Randomly cut springs in a harmonic triangular lattice: the zero-point energy

Atoms of mass 1 on the infinite triangular lattice have one displacement x each. A site has 6 neighbours. A bond costs ½K(x_i − x_j)², with K = 1, and each site has a tether 2x². Independently, with probability 1/4, each bond is removed.
Bound the quantum ground-state energy per atom, e, with ħ = 1.

Bounds and ranges, including those in percent, are rounded outwards (lower ends down, upper ends up). Gaps and other percentages come from the printed bounds.

Let ξ = 1 or 0 be the factor on a bond's stiffness, so that ξ_k = ⟨ξᵏ⟩ = 3/4 for every k ≥ 1. With D the force-constant matrix in mass-weighted coordinates, e = ½ tr √D per atom. This is 1.567270 to 1.567271 if every ξ = 1, and 0.999999 to 1.000001 if every ξ = 0. It is jointly concave in the ξ's and, as a trace norm, jointly convex in their square roots. By Jensen's inequality, the uniform crystal with ξ = 3/4 gives e ≤ 1.4481, and that with ξ = 9/16 = ⟨√ξ⟩² gives e ≥ 1.3512. Raising one ξ lowers D^(−1/2), and with it the slope of e in any other, so e is also concave in the probability. Two pure domains thus give e ≥ 3/4 × 1.567270 + 1/4 × 0.999999 ≥ 1.4254.

At most μ₀ = 1 mode per atom can have ω > 0. The moments μ_k = tr Dᵏ per atom are sums over closed walks on the springs. Staying on one has the weight K(1/m_i + 1/m_j), and stepping to another at the same atom ±K/m (a tether is a spring with one end fixed). Using one bond j times brings a factor ξ_j:
μ₁ = 4 + 6ξ₁ = 17/2
μ₂ = 16 + 48ξ₁ + 12ξ₂ + 30ξ₁² = 623/8
μ₃ = 64 + 288ξ₁ + 144ξ₂ + 360ξ₁² + 24ξ₃ + 180ξ₁ξ₂ + 108ξ₁³ = 12085/16
μ₄ = 256 + 1536ξ₁ + 1152ξ₂ + 2880ξ₁² + 384ξ₃ + 2880ξ₁ξ₂ + 1728ξ₁³ + 48ξ₄ + 480ξ₁ξ₃ + 270ξ₂² + 1404ξ₁²ξ₂ + 192ξ₁⁴ = 122239/16

Now 2e sums ω over the modes, and μ_k sums ω²ᵏ. By Hölder's inequality, e ≤ ½√(μ₀μ₁) ≤ 1.4578 and e ≥ ½√(μ₁³/μ₂) ≥ 1.4041. Polynomials that are nonnegative for ω ≥ 0 and have no odd power beyond ω, summed over the modes, do better:
(ω − 3)⁴(ω² + 12ω + 45) = ω⁶ − 45ω⁴ + 1215ω² − 3888ω + 3645 ≥ 0, so 7776e ≤ 3645μ₀ + 1215μ₁ − 45μ₂ + μ₃, or e ≤ 1.4434.
ω(ω − 3)⁴(ω³ + 12ω² + 52.2ω + 86.4) = ω⁸ − 37.8ω⁶ + 567ω⁴ − 5103ω² + 6998.4ω ≥ 0, so 13996.8e ≥ 5103μ₁ − 567μ₂ + 37.8μ₃ − μ₄, or e ≥ 1.4382.

Such polynomials with n double roots need the moments up to μ_2n, and the best roots are Gauss nodes. The moments are exact, from an expansion in the fluctuations of ξ with the listed number of terms.
n | μ_2n/μ_(2n−1) | terms | e ≥ | e ≤ | gap/upper bound | seconds from n − 1 to n
2 | 10.1 | 208 | 1.44025 | 1.44283 | 0.18% | 0.003
3 | 10.7 | 2256 | 1.442319 | 1.442477 | 0.011% | 0.009
4 | 11.0 | 22689 | 1.442451 | 1.442463 | 0.00083% | 0.08
5 | 11.2 | 221403 | 1.442460 | 1.442462 | 0.00014% | 1
In all, 1.442460 ≤ e ≤ 1.442462.

The random mixture lies 1.193% to 1.194% above two pure domains. At other probabilities, with n = 5:
probability | μ₁ | μ₂ | e ≥ | e ≤ | excess over domains
0.1 | 9.4 | 94.3 | 1.518437 | 1.518439 | 0.522% to 0.523%
0.5 | 7 | 53.5 | 1.307626 | 1.307627 | 1.868% to 1.870%
0.75 | 5.5 | 32.875 | 1.160839 | 1.160840 | 1.665% to 1.667%
0.9 | 4.6 | 22.3 | 1.066156 | 1.066157 | 0.892% to 0.893%